Blume–Emery–Griffiths model on the star lattice, with J₁, J₂, J₄, K₁, h and D

The infinite star lattice has sites (0,−5), (−5,0), (5,0), (3,1), (1,3), (0,5), repeated with periods (4,4) and (−4,8), with metric R² = x² + xy + y². Each site has a spin S = 0 or ±1, and H = Σ J SᵢSⱼ + Σ K Sᵢ²Sⱼ² + Σ D Sᵢ² − Σ h Sᵢ, counting each pair once, with couplings labelled by symmetry class.

class | R² | example | pairs per site
1 | 3 | (5,0) to (3,1) | 1
2 | 4 | (3,1) to (1,3) | 1/2
4 | 25 | (5,0) to (0,5) | 1

Bound the ground-state energy per site, E₀, for (J₁, J₂, J₄, K₁, h, D) = (20, 16, 10, 8, 36, 1), (8, 3, −2, −5, 17, 6), (8, 6, −1, −7, 5, 6) and (10, 6, −5, 5, 23, 5).

With spatial averages M = ⟨S⟩, Q = ⟨S²⟩, C = ⟨SᵢSⱼ⟩ and X = ⟨Sᵢ²Sⱼ²⟩, the energy per site is E = J₁C₁ + (1/2)J₂C₂ + J₄C₄ + K₁X₁ − hM + DQ. An inequality that holds in every state of a small cluster can be averaged over all the cluster's symmetry images. That makes it a linear constraint on these moments in any configuration, periodic or not. Below, a, b, c, … are the values on a cluster's sites, in order, and brackets give the classes of their pairs. Each step adds a constraint that the last optimum violates, and minimizes E again. The steps were picked from a wider search, with the final certificate known.

For (20, 16, 10, 8, 36, 1), E = −36M + Q + 20C₁ + 8C₂ + 10C₄ + 8X₁. Term by term, E ≥ −74 at the moments (M, Q, C₁, C₂, C₄, X₁) = (1, 0, −1, −1, −1, 0).
On the site a (3,1), the integer N = a has ⟨N⟩ = M and ⟨N²⟩ = Q, so N(N−1) ≥ 0 gives L₁ = −M + Q ≥ 0. It was −1 at the last optimum; now linear programming gives E ≥ −73 at (1, 1, −1, −1, −1, 0).
On (5,0), (3,1) [in class 1], (a+b)(a+b−1) ≥ 0 gives L₂ = −M + Q + C₁ ≥ 0. It was −1; now E ≥ −53 at (1, 1, 0, −1, −1, 0).
On (5,0), (0,5) [in class 4], (a+b)(a+b−1) ≥ 0 gives L₃ = −M + Q + C₄ ≥ 0. It was −1; now E ≥ −43 at (1, 1, 0, −1, 0, 0).
On (3,1), (1,3) [in class 2], (a+b)(a+b−1) ≥ 0 gives L₄ = −M + Q + C₂ ≥ 0. It was −1; now E ≥ −37 at (0, 1, −1, −1, −1, 0).
On the sites of L₂, −a² − b² + a²b² ≥ −1 in all 3² states, so L₅ = 1 − 2Q + X₁ ≥ 0. It was −1; now E ≥ −29 at (0, 1, −1, −1, −1, 1).
On the equilateral triangle a (4,−1), b (5,0), c (3,1) [all pairs in class 1], (a+b+c)(a+b+c−1) ≥ 0 gives L₆ = −M + Q + 2C₁ ≥ 0. It was −1; now E ≥ −27 at (1, 1, 0, 0, 0, 1).
On the sites of L₃, −a − b + ab ≥ −1 in all 3² states, so L₇ = 1 − 2M + C₄ ≥ 0. It was −1; now E ≥ −19 at (0, 1, −1/2, −1, −1, 1).
On the sites of L₆, 2a² + 2b² + 2c² + 3ab + 3ac + 3bc − a²b² − a²c² − b²c² ≥ 0 in all 3³ states, so L₈ = 2Q + 3C₁ − X₁ ≥ 0. It was −1/2; now E ≥ −37/2 at (1/6, 5/6, −1/3, −2/3, −2/3, 2/3).
The certificate is E + 37/2 = (1/2)L₃ + 8L₄ + 9L₅ + (17/2)L₆ + (19/2)L₇ + L₈, in which no term is negative. From above, a search of periodic cells suggests S = 0 at (3,−4), (7,0), (1,3); S = −1 at (−1,−3), (4,−1), (−4,1), (−3,4), (0,5), (5,7); otherwise S = +1, with periods (12,0), (0,12) (18-site cell). Per cell SᵢSⱼ sums to −6 over 18, −6 over 9 and −12 over 18 pairs, which matches the optimum, so E₀ = −37/2.
Relative to the ordering energy (a uniformly random configuration’s energy minus this one’s), 38/9 + 37/2 = 409/18, the gap went 244%, 240%, 152%, 108%, 81%, 46%, 37%, 2.2%, 0, and dropping one constraint reopens it to 0.73% (L₃), 31% (L₄), 37% (L₅), 12% (L₆), 37% (L₇) or 2.2% (L₈). For general couplings the multipliers are (2J₄ + 2K₁ − h + D)/2 on L₃, J₂/2 on L₄, (J₁ + J₂ + 2J₄ + K₁ − h − D)/3 on L₅, (2K₁ + h + D − J₂ − 2J₄)/2 on L₆, (h − 2K₁ − D)/2 on L₇ and (J₁ + J₂ + 2J₄ − 2K₁ − h − D)/3 on L₈. Varying h alone, the proof holds for 19 ≤ h ≤ 37. Below 19 the structure is beaten by S = −1 at (3,−4), (−1,−3), (4,−1), (5,0), (−4,1), (1,3), (−3,4), (7,5), (0,7); otherwise S = +1, with periods (12,0), (0,12) (18-site cell), with moments (0, 1, −1/3, −1, −1, 1).

For (8, 3, −2, −5, 17, 6), E = −17M + 6Q + 8C₁ + (3/2)C₂ − 2C₄ − 5X₁. With L₁ to L₈, E ≥ −18 at (1, 1, 0, 0, 1, 1).
On the sites of L₂, (a+b−1)(a+b−2) ≥ 0 gives L₉ = 1 − 3M + Q + C₁ ≥ 0. It was −1; now E ≥ −67/5 at (3/5, 1, −1/5, −2/5, 1, 1).
On the sites of L₄, (a+b−1)(a+b−2) ≥ 0 gives L₁₀ = 1 − 3M + Q + C₂ ≥ 0. It was −1/5; now E ≥ −131/10 at (3/5, 1, −1/5, −1/5, 1, 1).
On the sites of L₂, −a − b + a² + b² + ab − a²b² ≥ 0 in all 3² states, so L₁₁ = −2M + 2Q + C₁ − X₁ ≥ 0. It was −2/5; now E ≥ −31/3 at (1/3, 1, −1/3, −2/3, 1, 1).
On the sites of L₄, −a − b + ab ≥ −1 in all 3² states, so L₁₂ = 1 − 2M + C₂ ≥ 0. It was −1/3; now E ≥ −59/6 at (1/3, 1, −1/3, −1/3, 1, 1).
On a (4,−1), b (5,0), c (3,1), d (1,3), e (0,5), add these lines, whose means follow the arrows:
  −(a + b + c + d) → −4M
  2(b² + c²) + d² + e² → 6Q
  2bc + ab + ac + de → 5C₁
  cd → C₂
  −2be → −2C₄
  −d²e² − 2b²c² → −3X₁
  ad − ce → 0, in a further class 3, with R² = 13
Over 3⁵ states the least sum is −1, so L₁₃ = 1 − 4M + 6Q + 5C₁ + C₂ − 2C₄ − 3X₁ ≥ 0. It was −4/3; now E ≥ −19/2 at (1/2, 1, 0, 0, 1, 1).
The certificate is E + 19/2 = (5/2)L₅ + (27/4)L₁₁ + (5/4)L₁₂ + (1/4)L₁₃ + 4(1 − Q) + (3/2)(1 − C₄). Take S = −1 at (−1,−3), (4,−3), (7,0), (−4,3), (1,3), (1,8); otherwise S = +1, with periods (8,8), (−8,16) (24-site cell). Per cell SᵢSⱼ sums to 0 over 24, 0 over 12 and 24 over 24 pairs, which matches the optimum, so E₀ = −19/2.
Relative to the ordering energy, 16/9 + 19/2 = 203/18, the gap went 75%, 35%, 32%, 7.4%, 3.0%, 0, and dropping one constraint reopens it to 8.9% (L₅), 18% (L₁₁), 4.9% (L₁₂) or 3.0% (L₁₃). The simpler choice of S = +1 everywhere has moments (1, 1, 1, 1, 1, 1), so the certificate's nonzero term is L₁₃ = 4, and it lies (1/4)·4 = 1 above the lower bound.

For (8, 6, −1, −7, 5, 6), E = −5M + 6Q + 8C₁ + 3C₂ − C₄ − 7X₁. With L₁ to L₁₃, E ≥ −22/3 at (0, 1, −1/3, −1, 2/3, 1).
On a (5,0), b (3,1), c (1,3), d (0,5), add:
  a² + b² + c² + d² → 4Q
  ab + cd → 2C₁
  bc → C₂
  −ad → −C₄
  −(a²b² + c²d²) → −2X₁
Over 3⁴ states the least sum is 0, so L₁₄ = 4Q + 2C₁ + C₂ − C₄ − 2X₁ ≥ 0. It was −1/3; now E ≥ −64/9 at (1/9, 1, −1/3, −7/9, 5/9, 1).
The certificate is E + 64/9 = (35/18)L₈ + (13/6)L₁₂ + (1/6)L₁₃ + (2/3)L₁₄ + (14/9)(1 − Q) + (29/9)(1 − X₁). Take S = −1 where 8x + y ≡ 1, 4, 5, 8, 19, 31, 32, 35 mod 36; otherwise S = +1 (18-site cell). Per cell SᵢSⱼ sums to −6 over 18, −7 over 9 and 10 over 18 pairs, which matches the optimum, so E₀ = −64/9.
Relative to the ordering energy, 8/9 + 64/9 = 8, the gap went 2.8%, 0, and dropping one constraint reopens it to 11% (L₈), 4.9% (L₁₂), 2.8% (L₁₃) or 2.8% (L₁₄). For general couplings the multipliers are (6J₁ + J₂ + 14J₄ − h)/18 on L₈, (2J₂ + 4J₄ + h)/6 on L₁₂, (h − J₂ − 2J₄)/6 on L₁₃, (J₂ − J₄ − h)/3 on L₁₄, (6J₁ + 4J₂ − 16J₄ − 4h − 9D)/9 on (1 − Q) and (8J₄ + 2h − 3J₁ − 2J₂ − 9K₁)/9 on (1 − X₁). Varying D alone, the proof holds for D ≤ 68/9.

For (10, 6, −5, 5, 23, 5), E = −23M + 5Q + 10C₁ + 3C₂ − 5C₄ + 5X₁. With L₁ to L₁₄, E ≥ −14 at (1/2, 1/2, 0, 0, 1, 0).
On the sites of L₆, (a+b+c−1)(a+b+c−2) ≥ 0 gives L₁₅ = 2 − 9M + 3Q + 6C₁ ≥ 0. It was −1; now E ≥ −37/3 at (1/2, 1/2, 1/6, 0, 1, 0).
On the sites of L₁₄, add:
  −(a + d) − 4(b + c) → −10M
  a² + d² → 2Q
  2(ab + cd) → 4C₁
  4bc → 4C₂
  −4ad → −4C₄
  2(a²b² + c²d²) → 4X₁
Over 3⁴ states the least sum is −4, so L₁₆ = 2 − 5M + Q + 2C₁ + 2C₂ − 2C₄ + 2X₁ ≥ 0. It was −5/3; now E ≥ −10 at (2/3, 2/3, 1/3, 2/3, 1, 1/3).
On the sites of L₁₃, add:
  −2b − 3a − 4(c + d) → −13M
  2e² − a² → Q
  3bc + ab + ac + de → 6C₁
  2cd → 2C₂
  −4be → −4C₄
  a²b² + a²c² + b²c² + d²e² → 4X₁
  2ad − 2ce → 0, in class 3
Over 3⁵ states the least sum is −6, so L₁₇ = 6 − 13M + Q + 6C₁ + 2C₂ − 4C₄ + 4X₁ ≥ 0. It was −4/3; now E ≥ −77/9 at (5/9, 5/9, 2/9, 1/9, 4/9, 2/9).
The certificate is E + 77/9 = (7/3)L₁ + (1/3)L₁₂ + (4/9)L₁₅ + (1/6)L₁₆ + (7/6)L₁₇. Take S = 0 where 8x + y ≡ 1, 4, 5, 8, 19, 31, 32, 35 mod 36; otherwise S = +1 (18-site cell). Per cell SᵢSⱼ sums to 4 over 18, 1 over 9 and 8 over 18 pairs, which matches the optimum, so E₀ = −77/9.
Relative to the ordering energy, 50/9 + 77/9 = 127/9, the gap went 39%, 27%, 10%, 0, and dropping one constraint reopens it to 2.3% (L₁), 3.1% (L₁₅), 0.20% (L₁₆) or 10% (L₁₇). Dropping just L₁₂ costs nothing. For general couplings the multipliers are (5J₄ + 7K₁ + 2h + 4D − 5J₁ − 2J₂)/6 on L₁, −J₄ − K₁ on L₁₁, (J₂ + 2J₄ + 2h − 2J₁ − 2K₁ − 2D)/6 on L₁₂, (4J₁ + J₂ + 8J₄ + 4K₁ − h + D)/18 on L₁₅, (2J₁ + 2J₂ + J₄ + 2K₁ − 2h + 2D)/6 on L₁₆ and (h − J₁ − J₂ − 2J₄ − K₁ − D)/6 on L₁₇. Varying K₁ alone, the proof holds for 9/2 ≤ K₁ ≤ 5. Below 9/2 the structure is beaten by S = 0 where x ≡ 1 mod 4; otherwise S = +1 (6-site cell), with moments (2/3, 2/3, 1/3, 1/3, 1/2, 1/3).

The searches whose results were kept took 0.5 s.